Three polarized electrons on a sphere around a monopole

Three polarized electrons move on a continuous sphere of radius R = 3 bohr, pierced evenly by seven flux quanta (all Landau levels, no Zeeman term). In units of R and ħ²/mR², and with kinetic momenta π, H = Σ½πᵢ² + ΣV over three pairs, with V = 3/r along the chord r. E is the lowest level with L = 9/2.

Bounds are rounded outwards (lower ones down, upper ones up). Gaps come from the printed numbers.

Shells l = 7/2, 9/2, 11/2, 13/2, … have energies 1.75, 6.25, 11.75, 18.25, … This symmetry first occurs in the configuration (7/2)³, and has 1, 4, 4, 3, 2, 8, 3, … multiplets at kinetic energies 5.25, 9.75, 14.25, 15.25, 18.75, 19.75, 21.75, … So r ≤ 2 gives E ≥ 5.25 + 3 × 1.5 = 9.75.

In Legendre polynomials 1/r = ΣPₖ and r = 4/3 − (4/5)P₁ − (4/21)P₂ − (4/45)P₃ − (4/77)P₄ − … By exchange symmetry and angular momentum J, that state and the first of some other symmetries have these numbers of pairs.
pair | J | ⟨1/r⟩ = ⟨P₀⟩ + ⟨P₁⟩ + … | ⟨r⟩ | L = 9/2 | L = 7/2 | L = 11/2 | L = 5/2
(7/2)², antisymmetric | 0 | 1 − 7/9 + 7/15 − 7/33 + 7/99 + … = 8/15 | 32/17 | 0 | 3/4 | 0 | 0
(7/2)², antisymmetric | 2 | 1 − 17/27 + 49/225 − 1/99 − 7/297 + … ≈ 0.562176 | 1.79741 | 13/42 | 5/12 | 5/6 | 11/6
(7/2)², antisymmetric | 4 | 1 − 23/81 − 7/45 + 101/1089 + 7/891 + … ≈ 0.653032 | 1.58174 | 150/77 | 3/4 | 13/22 | 2/11
(7/2)², antisymmetric | 6 | 1 + 7/27 − 7/45 − 119/1089 − 7/297 + … ≈ 0.968784 | 1.16656 | 49/66 | 13/12 | 52/33 | 65/66
For L = 9/2, first order is 5.25 + 3 × (0.17401 + 1.27214 + 0.71925), so E ≤ 11.747. Bazley's V ≥ Π(ΠV⁻¹Π)⁻¹Π, with Π projecting on this configuration, puts 1/⟨r⟩ for ⟨1/r⟩, giving 5.25 + 3 × (0.17221 + 1.23159 + 0.63642) ≈ 11.371, but the untouched levels start at 9.75, so only that much is proved.

Projecting V + c on all products under a kinetic cut leaves the others above cut − 3c. For example 1/(V + 14.2) ≈ 0.0592 − 0.00777P₁ − 0.00591P₂ − 0.00469P₃ − … Against Rayleigh–Ritz there, relative to the Coulomb shift 6.33:
cut | multiplets | c | lower | upper | gap | time
14.25 | 5 | 0.8 | 11.521 | 11.602 | 1.3% | 20 ms
19.75 | 14 | 2.7 | 11.562 | 11.584 | 0.35% | 60 ms
26.25 | 33 | 4.8 | 11.5708 | 11.5774 | 0.10% | 0.11 s
38.25 | 78 | 8.8 | 11.5732 | 11.5762 | 0.047% | 0.46 s
54.25 | 166 | 14.2 | 11.5743 | 11.5756 | 0.021% | 3.6 s
At the last cut c = 0 would give 11.5726. Altogether 11.5743 ≤ E ≤ 11.5756. In the trial state's main configurations, the projected (and trial) state has weight 0.972 (0.972) in (7/2)³, 0.026 (0.026) in (7/2)²(9/2) and 0.002 (0.002) in (7/2)(9/2)², and its pairs average P₁ ≈ −0.233 (−0.233), P₂ ≈ −0.129 (−0.129) and P₃ ≈ 0.050 (0.050).

The same method encloses those other symmetries' lowest levels.
symmetry | first in | first order | lowest level | against E
L = 7/2 | (7/2)³ | 5.25 + 3 × (0.40000 + 0.23424 + 0.48977 + 1.04952) ≈ 11.771 | [11.5926, 11.5959] | 0.0170 to 0.0216 above
L = 11/2 | (7/2)³ | 5.25 + 3 × (0.46848 + 0.38588 + 1.52657) ≈ 12.393 | [12.1317, 12.1366] | 0.5561 to 0.5623 above
L = 5/2 | (7/2)³ | 5.25 + 3 × (1.03066 + 0.11873 + 0.95411) ≈ 11.561 | [11.3973, 11.4001] | 0.1742 to 0.1783 below